Branching on symmetry in a 2-RDM bound: 9 electrons in 8 orbitals of the cyanomethyl radical with its C1–H4 and C1–H5 bonds stretched to 1.45 Å

The cyanomethyl radical (C₂H₂N, SMILES [CH2]C#N, with its heavy atoms numbered from the left), with its C1–H4 and C1–H5 bonds stretched from 1.07 to 1.45 Å. Bond lengths in Å: C2–N 1.16. We keep 9 electrons in 8 localized ROHF/cc-pVDZ orbitals of the doublet, and freeze the other 12. Filled in the mean field: 1 = σ(C1–H4), 2 = σ(C1–H5), 3 = sp(N), 4 = π(C2–N). Half filled: 5 = p(C1) − p(N). Empty: 6 = π*(C2–N), 7 = σ*(C1–H4), 8 = σ*(C1–H5).

H = Σ h_pq E_pq + ½ Σ (pq|rs)(E_pq E_rs − δ_qr E_ps), where E_pq = a_p†a_q + b_p†b_q, and a and b annihilate up and down electrons. Our bounds are for this finite model, defined by these rounded integrals, with h_pq = h_qp, (pq|rs) = (qp|rs) = (rs|pq) and all others zero. Repulsion integrals under 12 were replaced by their mean field. All energies are in millihartree.
h11 = −3032, h22 = −3032, h33 = −3139, h44 = −3058, h55 = −3000, h66 = −2714, h77 = −2502, h88 = −2502, h12 = −138, h13 = −5, h17 = −410, h18 = −30, h23 = −5, h27 = −30, h28 = −410, h45 = −48, h46 = 118, h56 = −3, h78 = −7
(11|11) = 589, (11|22) = 347, (11|33) = 158, (11|44) = 225, (11|55) = 401, (11|66) = 257, (11|77) = 562, (11|88) = 347, (22|22) = 589, (22|33) = 158, (22|44) = 225, (22|55) = 401, (22|66) = 257, (22|77) = 347, (22|88) = 562, (33|33) = 766, (33|44) = 453, (33|55) = 246, (33|66) = 460, (33|77) = 157, (33|88) = 157, (44|44) = 497, (44|55) = 315, (44|66) = 495, (44|77) = 222, (44|88) = 222, (55|55) = 480, (55|66) = 348, (55|77) = 393, (55|88) = 393, (66|66) = 522, (66|77) = 254, (66|88) = 254, (77|77) = 585, (77|88) = 348, (88|88) = 585
(12|12) = 15, (15|15) = 31, (17|17) = 156, (18|18) = 18, (25|25) = 31, (27|27) = 18, (28|28) = 156, (34|34) = 35, (35|35) = 12, (36|36) = 49, (45|45) = 60, (46|46) = 126, (56|56) = 67, (57|57) = 20, (58|58) = 20, (78|78) = 17
(11|12) = 20, (11|17) = 19, (11|18) = −15, (11|27) = 32, (11|28) = 91, (11|45) = 64, (11|46) = 21, (11|56) = −80, (22|12) = 20, (22|17) = 91, (22|18) = 32, (22|27) = −15, (22|28) = 19, (22|45) = 64, (22|46) = 21, (22|56) = −80, (33|17) = 19, (33|28) = 19, (33|45) = −115, (33|46) = −134, (33|56) = 117, (44|17) = 39, (44|28) = 39, (44|45) = −60, (44|56) = 67, (44|78) = −18, (55|12) = 20, (55|17) = 107, (55|28) = 107, (55|45) = 61, (55|56) = −71, (55|78) = −19, (66|17) = 53, (66|28) = 53, (66|45) = −41, (66|46) = 17, (66|56) = 54, (66|78) = −19, (77|12) = 14, (77|18) = −15, (77|27) = 28, (77|28) = 95, (77|45) = 63, (77|46) = 20, (77|56) = −78, (88|12) = 14, (88|17) = 95, (88|18) = 28, (88|27) = −15, (88|45) = 63, (88|46) = 20, (88|56) = −78
(12|17) = 19, (12|28) = 19, (12|56) = −12, (15|16) = −13, (15|25) = 16, (15|57) = 22, (17|28) = 42, (17|45) = 24, (17|56) = −32, (17|78) = −15, (18|78) = 13, (25|26) = −13, (25|58) = 22, (27|78) = 13, (28|45) = 24, (28|56) = −32, (28|78) = −15, (34|35) = −20, (34|36) = −38, (35|36) = 24, (45|46) = 48, (45|56) = −55, (46|56) = −31

We want a narrow window on the energy E of the lowest doublet. Does symmetry help more than further positivity conditions? The variational 2-RDM (two-electron reduced density matrix) lower bound, or bootstrap, is a semidefinite program. Its unknowns are the one- and two-body moments (expectation values), and it minimizes ⟨H⟩ under conditions that the true state meets. The moments that it finds, the minimizer, need not be those of any state. They can be taken real, and averaged over spin rotations and the changes of orbitals' signs that leave H unchanged. For an open shell, averaging over rotations makes the program smaller but the bound weaker. We start with the sum rules ⟨N⟩ = 9, ⟨E_pq N⟩ = 9⟨E_pq⟩ and ⟨S²⟩ = ¾, and with ⟨O†O⟩ ≥ 0 for every O that removes two electrons (the P condition), adds two (Q) or moves one (G). Our plan from the start is to branch on a symmetry. In the first step we compare that with some cheap conditions, and then we set a target for the gap. At each later step we try further conditions, going on to larger ones, up to a limit, if none gains much. We shortlist them by their results, and from that list keep the cheapest that meets the target, or else the cheapest that gains at least half as much as the best.

For orbital 1, say, α1 = a1†a1, β1 = b1†b1, α1′ = 1 − α1, n1 = E11, m1 = 2 − n1, q1 = n1 − 1, S1 is its spin, and z1, s1 and d1 project on zero, single and double occupation. A configuration lists the number of electrons in each orbital. The upper bound comes from a trial state, here the lowest doublet eigenvector, at −16416.878. Its main configurations, with their weights rounded down, are 22221000 88.8%, 22211100 2.3%, 02221020 1.9%, 20221002 1.9%, 22201200 1.5%, 22212000 0.83%. Numbers are computed in floating point unless they are called proved. Proved bounds are rounded outwards. Unproved energies and gains can be off by 1 in their last digit, as we round them so that they add up. Working uses the printed numbers, an expectation value given without working uses the unrounded moments, and a 0 may be a small number rounded.

Step 1. P, Q and G give −16431.596, which leaves a gap of 14.718. We show a few of the moments, rounded, in units of 10⁻³. We mostly pick ones that differ a lot from the trial state's, or that a test below depends on.
moment | meaning | trial state | minimizer
d6 | π*(C2–N) doubly occupied | 18 | 30
m1n6 | holes in σ(C1–H4) times electrons in π*(C2–N) | 5 | 30
n6n7 | electrons in π*(C2–N) times electrons in σ*(C1–H4) | 4 | 32
n6n8 | electrons in π*(C2–N) times electrons in σ*(C1–H5) | 4 | 32
S5·S6 | spin correlation of orbital 5 and π*(C2–N) | −14 | −19
E71² | a pair from σ(C1–H4) to σ*(C1–H4) | −287 | −318
E82² | a pair from σ(C1–H5) to σ*(C1–H5) | −287 | −318
Against the trial state, the minimizer changes the terms of H that move no electrons by +18.37. Among the others, it saves most on moving a pair from σ(C1–H4) to σ*(C1–H4) (−4.83), then a pair from σ(C1–H5) to σ*(C1–H5) (−4.83), then a pair from π(C2–N) to π*(C2–N) (−4.67).

To find the numbered tests, we scan thousands of simple inequalities at the minimizer, and pick a few that it breaks, favouring short ones with a large estimated gain. For contrast, we sometimes add one that it meets.

(1) An odd number of electrons in orbital 5 leaves a net spin. With Y = q5 and T = S5 + 2 S6, Y + 2Tz is odd, so its square is at least 1, and averaging over rotations gives 3Y² + 4T² ≥ 3.
⟨Y²⟩ = ⟨1 − s5⟩ = 1000 − 971 = 29
⟨T²⟩ = ⟨¾ s5 + 3 s6 + 4 S5·S6⟩ = ¾(971) + 3(10) + 4(−19) ≈ 682
⟨3Y² + 4T² − 3⟩ = 3(29) + 4(682) − 3000 = −185, which is impossible. The trial state gives 165.

Erdahl's T1 condition is ⟨O†O + OO†⟩ ≥ 0 for any sum O of products of three annihilators. The three-body terms cancel. T2 is like T1, but for products of a creator followed by two annihilators. Braces limit O to some orbitals. Three sets in braces give the orbitals for each of O's three factors. Doublet or quartet limits O to that spin.
A condition's cost is its number of Lagrange multipliers: one for an equation or inequality, and r(r + 1)/2 for each spin block with r rows, which makes 6304 for P, Q and G. Its least eigenvalue is that of its matrix at the current minimizer, in the moments' units, with a row for each distinct product of operators. Its gain is the rise in the bound when we add it and solve again.
To search for good orbitals for a type of condition, we estimate the gains of many choices, solve with up to three of the most promising, and list the best. Other candidates may just take the orbitals of a numbered test. In all we solve with 9 conditions, and list 5.
condition | cost | least eigenvalue | gain
(1) for every choice of orbitals | 56 | – | 0.250
doublet T2 on {2,8}†{2,5}{5,8} | 105 | −14 | 1.058
T2 on {2,8}†{2,5}{5,8} | 126 | −14 | 1.581
T1 on {7,8}{1,2,7}{1,2,8} | 181 | −6.5 | 1.557
T1 on {1,2,7,8} | 220 | −6.5 | 1.757

Now consider symmetry. Every term of H changes the number of electrons in {4,5,6} by an even amount, so an eigenstate can be taken to have a definite parity there, which is that of the number of singly occupied orbitals.
{4,5,6} is odd in the trial state, which requires four inequalities. The minimizer does worst on −1 + s4 + s5 + s6 ≥ 0, with ⟨−1 + s4 + s5 + s6⟩ = −1000 + 28 + 971 + 10 = 9, which passes this test.

We can ask that a few orbitals have a positive reduced density matrix, with only the electron numbers and spins that the other orbitals can complete. Its higher moments are new unknowns, shared with any other condition on those orbitals.
We can add the density matrix of such a set with both parities, or branch: solve once with only its even states and once with only its odd ones, and take the lower of the two bounds.
orbitals | both parities | even | odd | gain
{4,5,6} | −16429.407 | −16282.287 | −16429.158 | 2.438
As planned, we branch on {4,5,6}, which gains more than the best of the conditions above, though we put a low cap on their cost. The density matrix with both parities already gives 2.189 of that gain. Adding all of T1 instead would gain 10.588 at a cost of 15792. The even branch is already above the trial state, so only the odd one needs more work, and its gap is 12.280. We set a target of 1.5. From now on, a density matrix keeps only the states that can occur in that branch.

Step 2. The unit is now 10⁻⁴.
moment | meaning | trial state | minimizer
z1 | σ(C1–H4) empty | 216 | 296
m4n7 | holes in π(C2–N) times electrons in σ*(C1–H4) | 45 | 330
m4n8 | holes in π(C2–N) times electrons in σ*(C1–H5) | 45 | 330
E71² | a pair from σ(C1–H4) to σ*(C1–H4) | −2868 | −3123
E52E85 | electrons from σ(C1–H5) to orbital 5 and from orbital 5 to σ*(C1–H5) | −882 | −1477

The negative eigenvalues of the whole T1 matrix, over spin orbitals, add up to −3715 in those units, with most weight on products of the orbitals 157 (11%), 258 (11%), 147 (5%) and 248 (5%). Those of T2 add up to −17841, led by 1†15 (3%), 2†25 (3%), 5†17 (3%) and 5†28 (3%).

(2) This tests the amplitude for moving an electron from σ(C1–H4) to σ*(C1–H4) with the T2 operators u = b1†a1a7 and v = b5†a1a5, writing (u,v) for ⟨u†v + vu†⟩.
(u,u) = ⟨α1β1′α7 + α1′β1α7′⟩ = ⟨½ m1 − z1 + ⅔ S1·S7⟩ = ½(606) − 296 + ⅔(−6) = 3
(v,v) = ⟨α1α5β5′ + α1′α5′β5⟩ = ⟨½ s5 + ⅔ S1·S5⟩ = ½(9853) + ⅔(−16) ≈ 4916
(u,v) = ⟨−a7†b5†b1a5⟩ = ⟨−⅙ E71 − ⅙ E71q5 − ⅓ E51E75⟩ = −⅙(−154) − ⅙(−55) − ⅓(−1477) ≈ 527
For O = 12u − v, (O,O) = 144(3) + 4916 − 24(527) = −7300, which is impossible. The trial state gives 2448.

(3) This tests the amplitude for moving an electron from σ(C1–H5) to σ*(C1–H5) with the T2 operators u = E58a2, v = E52a2 and w = E58a8.
(u,u) = ⟨½ m2 + ½ n8 + ½ m2q5 − ½ m2n8 − ½ q5n8 − 2 S5·S8⟩ = ½(606) + ½(614) + ½(13) − ½(1194) − ½(14) − 2(−28) = 68.5
(v,v) = ⟨½ − ½ m2 − ½ q5 + z2 + ½ m2q5⟩ = 5000 − ½(606) − ½(96) + 296 + ½(13) = 4951.5
(w,w) = ⟨½ + ½ q5 − ½ n8 + d8 − ½ q5n8⟩ = 5000 + ½(96) − ½(614) + 300 − ½(14) = 5034
(u,v) = ⟨½ E82 − ½ E82m2 + ½ E52E85⟩ = ½(−154) − ½(26) + ½(−1477) = −828.5
(u,w) = ⟨−½ E82 + ½ E82n8 − ½ E82q5 − ½ E52E85⟩ = −½(−154) + ½(34) − ½(−55) − ½(−1477) = 860
(v,w) = ⟨½ E82²⟩ = ½(−3123) = −1561.5
For O = 8u + v − w, (O,O) = 64(68.5) + 4951.5 + 5034 + 16(−828.5) − 16(860) − 2(−1561.5) = −9523.5, which is impossible. The trial state gives 2879.

A triangle inequality says that the probabilities of an occupation pattern on three spin orbitals and of its opposite have a nonnegative sum. A density matrix has a row for each allowed state. Higher moments are chosen to make the least eigenvalue as large as possible, even where kept conditions share them.
We solve with 15 conditions, and list 11.
condition | cost | least eigenvalue | gain
(2) with any coefficients | 3 | −53 | 1.096
density matrix of {2,5,8} | 105 | −10 | 2.551
T1 on {1,2,7,8} | 220 | −67 | 2.478
T1 on {1,2,5,8} | 220 | −95 | 1.870
quartet T2 on {1,5,7,8} | 300 | −62 | 1.892
density matrices of {1,2,8}, {1,5,7} and {2,5,8} | 315 | −10 | 5.436
(2) for every choice of orbitals | 336 | – | 2.814
T2 on {2,5,8} | 423 | −142 | 2.396
T1 on {1,2,5}{1,2,7,8}{1,2,7,8} | 650 | −111 | 5.169
quartet T2 on {1,5,7,8}†{1,7,8}{2,5,7,8} | 666 | −78 | 2.617
all triangle inequalities | 1120 | −11 | 0.082
We keep the density matrices of {1,2,8}, {1,5,7} and {2,5,8}, and the gap falls to 6.844.

Step 3.
moment | meaning | trial state | minimizer
m1m4 | holes in σ(C1–H4) times holes in π(C2–N) | 45 | 488
m1n7 | holes in σ(C1–H4) times electrons in σ*(C1–H4) | 940 | 1103
m4n7 | holes in π(C2–N) times electrons in σ*(C1–H4) | 45 | 501
E64² | a pair from π(C2–N) to π*(C2–N) | −2456 | −2682
E51E25 | electrons from σ(C1–H4) to orbital 5 and from orbital 5 to σ(C1–H5) | −57 | −304

The negative eigenvalues of T1 add up to −3407, led by 157 (8%), 258 (7%), 167 (5%) and 147 (5%). Those of T2 add up to −15776, led by 1†15 (2%), 2†25 (2%), 6†56 (2%) and 5†17 (2%).

(4) This tests the amplitude for moving an electron from σ(C1–H4) to σ(C1–H5) with the T2 operators u = E51a7, v = E52a7 and w = E51a1.
(u,u) = ⟨½ m1 + ½ n7 + ½ m1q5 − ½ m1n7 − ½ q5n7 − 2 S1·S5⟩ = 109
(v,v) = ⟨½ m2 + ½ n7 + ½ m2q5 − ½ m2n7 − ½ q5n7 − 2 S2·S5⟩ = 577
(w,w) = ⟨½ − ½ m1 − ½ q5 + z1 + ½ m1q5⟩ = 4922
(u,v) = ⟨½ E21n7 + E51E25⟩ = −254
(u,w) = ⟨−½ E71m1 − ½ E71q5 − ½ E51E75⟩ = 516
(v,w) = ⟨½ E21E71⟩ = −24
For O = 8u + 3v − w, (O,O) = 64(109) + 9(577) + 4922 + 48(−254) − 16(516) − 6(−24) = −3213, which is impossible. The trial state gives 6651.

(5) An orbital that is empty or doubly occupied acts as a spin ½ (Anderson's pseudospin), which adding a pair flips. W = ¼[(n3 − 1)(n5 − 1) + (E35² + E53²)] is a product of the pseudospins of sp(N) and orbital 5. It is ¼ or −¾ if neither is singly occupied, and otherwise 0. So W ≤ ¼(1 − s5).
⟨¼(1 − s5) − W⟩ = ⟨¼ − ¼ q5 − ¼ s5 + ¼ m3q5 − ½ E53²⟩ = 2500 − ¼(105) − ¼(9845) + ¼(3) − ½(15) = 5.75, so it holds. The trial state gives 13.5.

T2′ extends T2 by letting each of its two squares add its own single annihilators, on any of the same orbitals, to O.
We solve with 19 conditions, and list 11.
condition | cost | least eigenvalue | gain
T2 on {5}†{1,2}{1,7} | 34 | −25 | 0.078
quartet T2 on {1,2,5,6} | 300 | −55 | 0.297
density matrices of {1,2,5}, {1,7,8} and {2,7,8} | 315 | −4.7 | 0.630
T2′ on {2,7,8} | 606 | −61 | 0.180
T2 on {1,2,7,8}†{1,2}{5,6} | 664 | −76 | 0.613
quartet T2 on {1,2,7}†{1,5,6}{2,4,5,6,7} | 666 | −55 | 0.528
T1 on {1,5,8}{1,2,5,7}{1,2,7,8} | 796 | −64 | 1.116
T1 on {1,2,5,7,8} | 875 | −64 | 1.265
all triangle inequalities | 1120 | −0.54 | 0.000
T1 on {1,2,5}{5,7,8}{1,2,6,7,8} | 1602 | −81 | 1.754
T2′ on {1,2,6,7,8}†{5}{1,2,4,5,6} | 1980 | −73 | 0.881
We keep T1 on {1,5,8}{1,2,5,7}{1,2,7,8}, and the gap falls to 5.728.

Step 4.
moment | meaning | trial state | minimizer
m1m4 | holes in σ(C1–H4) times holes in π(C2–N) | 45 | 570
m4n7 | holes in π(C2–N) times electrons in σ*(C1–H4) | 45 | 578
E64² | a pair from π(C2–N) to π*(C2–N) | −2456 | −2677
E61E15 | electrons from σ(C1–H4) to π*(C2–N) and from orbital 5 to σ(C1–H4) | 33 | 234
E62E25 | electrons from σ(C1–H5) to π*(C2–N) and from orbital 5 to σ(C1–H5) | 33 | 236
Against the trial state, the minimizer changes the terms of H that move no electrons by +9.64. Among the others, it saves most on moving a pair from π(C2–N) to π*(C2–N) (−2.78), then two electrons from σ(C1–H4) and orbital 5 to π*(C2–N) and σ*(C1–H4) (−1.36), then two electrons from σ(C1–H5) and orbital 5 to π*(C2–N) and σ*(C1–H5) (−1.35).

The negative eigenvalues of T1 add up to −2645, led by 157 (7%), 258 (7%), 268 (6%) and 156 (6%). Those of T2 add up to −13387, led by 6†56 (2%), 1†15 (2%), 2†25 (2%) and 4†16 (2%).

(6) This tests the amplitude for moving an electron from orbital 5 to π*(C2–N) with the T2 operators u = b2†a2a6, v = b6†a5a6, w = b2†a2a5 and x = b1†a1a6.
(u,u) = ⟨α2β2′α6 + α2′β2α6′⟩ = ⟨½ m2 − z2 + ⅔ S2·S6⟩ = 69
(v,v) = ⟨α5α6β6′ + α5′α6′β6⟩ = ⟨½ n6 − d6 + ⅔ S5·S6⟩ = 54
(w,w) = ⟨α2β2′α5 + α2′β2α5′⟩ = ⟨½ m2 − z2 + ⅔ S2·S5⟩ = 37
(x,x) = ⟨α1β1′α6 + α1′β1α6′⟩ = ⟨½ m1 − z1 + ⅔ S1·S6⟩ = 76
(u,v) = ⟨−a2†b6†b2a5⟩ = ⟨⅙ E65m2 − ⅓ E62E25⟩ = −52
(u,w) = ⟨−a6†a5α2′ + a6†a5β2′⟩ = ⟨⅙ E65m2 − ⅓ E62E25⟩ = −52
(u,x) = ⟨−a1†b2†b1a2⟩ = ⟨⅔ S1·S2⟩ = −4
(v,w) = ⟨a2†b6†b2a6⟩ = ⟨−⅔ S2·S6⟩ = −11
(v,x) = ⟨−a1†b6†b1a5⟩ = ⟨⅙ E65m1 − ⅓ E61E15⟩ = −50
(w,x) = 0
For O = 4u + 4v + 3w + 2x, (O,O) = 16(69) + 16(54) + 9(37) + 4(76) + 32(−52) + 24(−52) + 16(−4) + 24(−11) + 16(−50) + 12(0) = −1435, which is impossible. The trial state gives 1813. Mixing in 1435/3248 ≈ 44% of the trial state would repair it, so alone it can close at most that much of the gap.

We solve with 18 conditions, and list 11.
condition | cost | least eigenvalue | gain
(6) alone | 1 | – | 0.059
quartet T2 on {1,2,5,6} | 300 | −50 | 0.284
T1 on {1,2,4,5,6} | 875 | −81 | 0.382
T1 on {1,2,5}{5,7,8}{1,2,6,7,8} | 1602 | −84 | 0.793
quartet T2 on {1,2,4,5,6}†{4,6,7}{1,2,5,6,7} | 1830 | −44 | 0.527
T1 on {1,2,5,6,7,8} | 2695 | −86 | 1.169
quartet T2 on {1,2,5,6}†{1,4,5,6,7,8}{2,4,5,6,7,8} | 3570 | −70 | 0.637
quartet T2 on {1,2,4,5,6,7} | 4095 | −79 | 0.815
T1 on {5,7,8}{2,4,5,6,7}{1,2,4,5,6,8} | 4412 | −94 | 1.365
T2 on {1,2,5,6}†{1,4,5,6}{2,4,5,6} | 5098 | −115 | 0.819
T1 on {1,2,4,5,6,7,8} | 6958 | −113 | 2.097
We keep T1 on {1,2,5,6,7,8}, and the gap falls to 4.559.

Step 5.
moment | meaning | trial state | minimizer
m4n8 | holes in π(C2–N) times electrons in σ*(C1–H5) | 45 | 293
S4·S7 | spin correlation of π(C2–N) and σ*(C1–H4) | 0 | 50
S4·S8 | spin correlation of π(C2–N) and σ*(C1–H5) | 0 | 57
E64² | a pair from π(C2–N) to π*(C2–N) | −2456 | −2638
E71E65 | electrons from σ(C1–H4) to σ*(C1–H4) and from orbital 5 to π*(C2–N) | 378 | 583

The negative eigenvalues of T1 add up to −1038, led by 248 (10%), 147 (8%), 258 (7%) and 157 (6%). Those of T2 add up to −5711, led by 5†46 (4%), 4†45 (3%), 6†56 (3%) and 1†15 (2%).

We solve with 8 conditions, and list 7.
condition | cost | least eigenvalue | gain
all triangle inequalities | 1120 | −1.2 | 0.001
T1 on {4,5,6,7,8}{1,2,4,6,7,8}{1,2,5,6,7,8} | 6735 | −66 | 0.900
quartet T2 on {1,2,4,5,6,7,8} | 10878 | −53 | 0.559
T2 on {1,2,4,5,6,7,8}†{1,4,5}{2,4,5,6} | 11886 | −67 | 0.842
all of T1 | 15792 | −70 | 1.276
quartet T2 | 25200 | −53 | 0.644
T2′ on {1,2,3,4,5,6} | 30201 | −134 | 1.507
We keep T1 on {4,5,6,7,8}{1,2,4,6,7,8}{1,2,5,6,7,8}, and the gap falls to 3.659.

Step 6.
moment | meaning | trial state | minimizer
m4n7 | holes in π(C2–N) times electrons in σ*(C1–H4) | 45 | 134
m4n8 | holes in π(C2–N) times electrons in σ*(C1–H5) | 45 | 133
n6n7 | electrons in π*(C2–N) times electrons in σ*(C1–H4) | 43 | 126
E64² | a pair from π(C2–N) to π*(C2–N) | −2456 | −2574
E71E65 | electrons from σ(C1–H4) to σ*(C1–H4) and from orbital 5 to π*(C2–N) | 378 | 552

The negative eigenvalues of T1 add up to −127, led by 366 (9%), 346 (9%), 456 (7%) and 556 (6%). Those of T2 add up to −1659, led by 6†56 (5%), 5†46 (5%), 4†36 (3%) and 1†17 (3%).

We solve with 10 conditions, and list 8.
condition | cost | least eigenvalue | gain
density matrix of {1,2,7,8} | 934 | −0.29 | 0.641
density matrices of {1,2,7,8} and {3,4,5,6} | 1186 | −0.80 | 0.943
quartet T2 on {1,2,3,4,5,6,7,8}†{1,4,5,6,7}{3,4,5,6,7} | 7260 | −9.7 | 0.070
T2 on {1,2,3,4,5,6}†{3,4,5}{2,4,5,6} | 8745 | −14 | 0.188
all of T1 | 15792 | −14 | 0.376
quartet T2 | 25200 | −18 | 0.246
T2′ on {1,2,3,4,5,6} | 30201 | −53 | 0.940
T2′ on {1,2,3,4,5,6,7,8}†{4,5,6,7}{1,2,4,5,6,7,8} | 67056 | −56 | 2.062
We keep T2′ on {1,2,3,4,5,6,7,8}†{4,5,6,7}{1,2,4,5,6,7,8}, and the gap falls to 1.597.

We stop here, at our limit of six steps.

The bound falls short of the target. Without branching, the same additions and the density matrix of {4,5,6} with both parities would leave 1.682. For comparison, the odd branch would leave 3.542 with all of T1 at a cost of 15792, or 0.662 with all of T2′ at a cost of 164856.

For the member of the multiplet with Sz = S, which S₊ annihilates, instead of the average over rotations, P, Q and G alone would cost 18200 and leave an energy gap of 6.354.

For the conditions that we kept, the Lagrange multipliers write H as a constant plus terms with nonnegative expectation values (a sum-of-squares certificate, too long to print). Rounding them and the trial state, checking in exact arithmetic and rounding the result outwards proves that the even branch is at least −16282.288, and that −16418.476 ≤ E ≤ −16416.878.
Evaluating the certificate in the trial state shows where the remaining gap is, rounded so as to add up: 0.027 in P, 0.124 in Q, 0.425 in G, 0.006 in the density matrix of {4,5,6}, 0.058 in the density matrices of {1,2,8}, {1,5,7} and {2,5,8}, 0.110 in T1 on {1,2,5,6,7,8}, 0.135 in T1 on {4,5,6,7,8}{1,2,4,6,7,8}{1,2,5,6,7,8} and 0.712 in T2′ on {1,2,3,4,5,6,7,8}†{4,5,6,7}{1,2,4,5,6,7,8}. The other condition has under 0.001.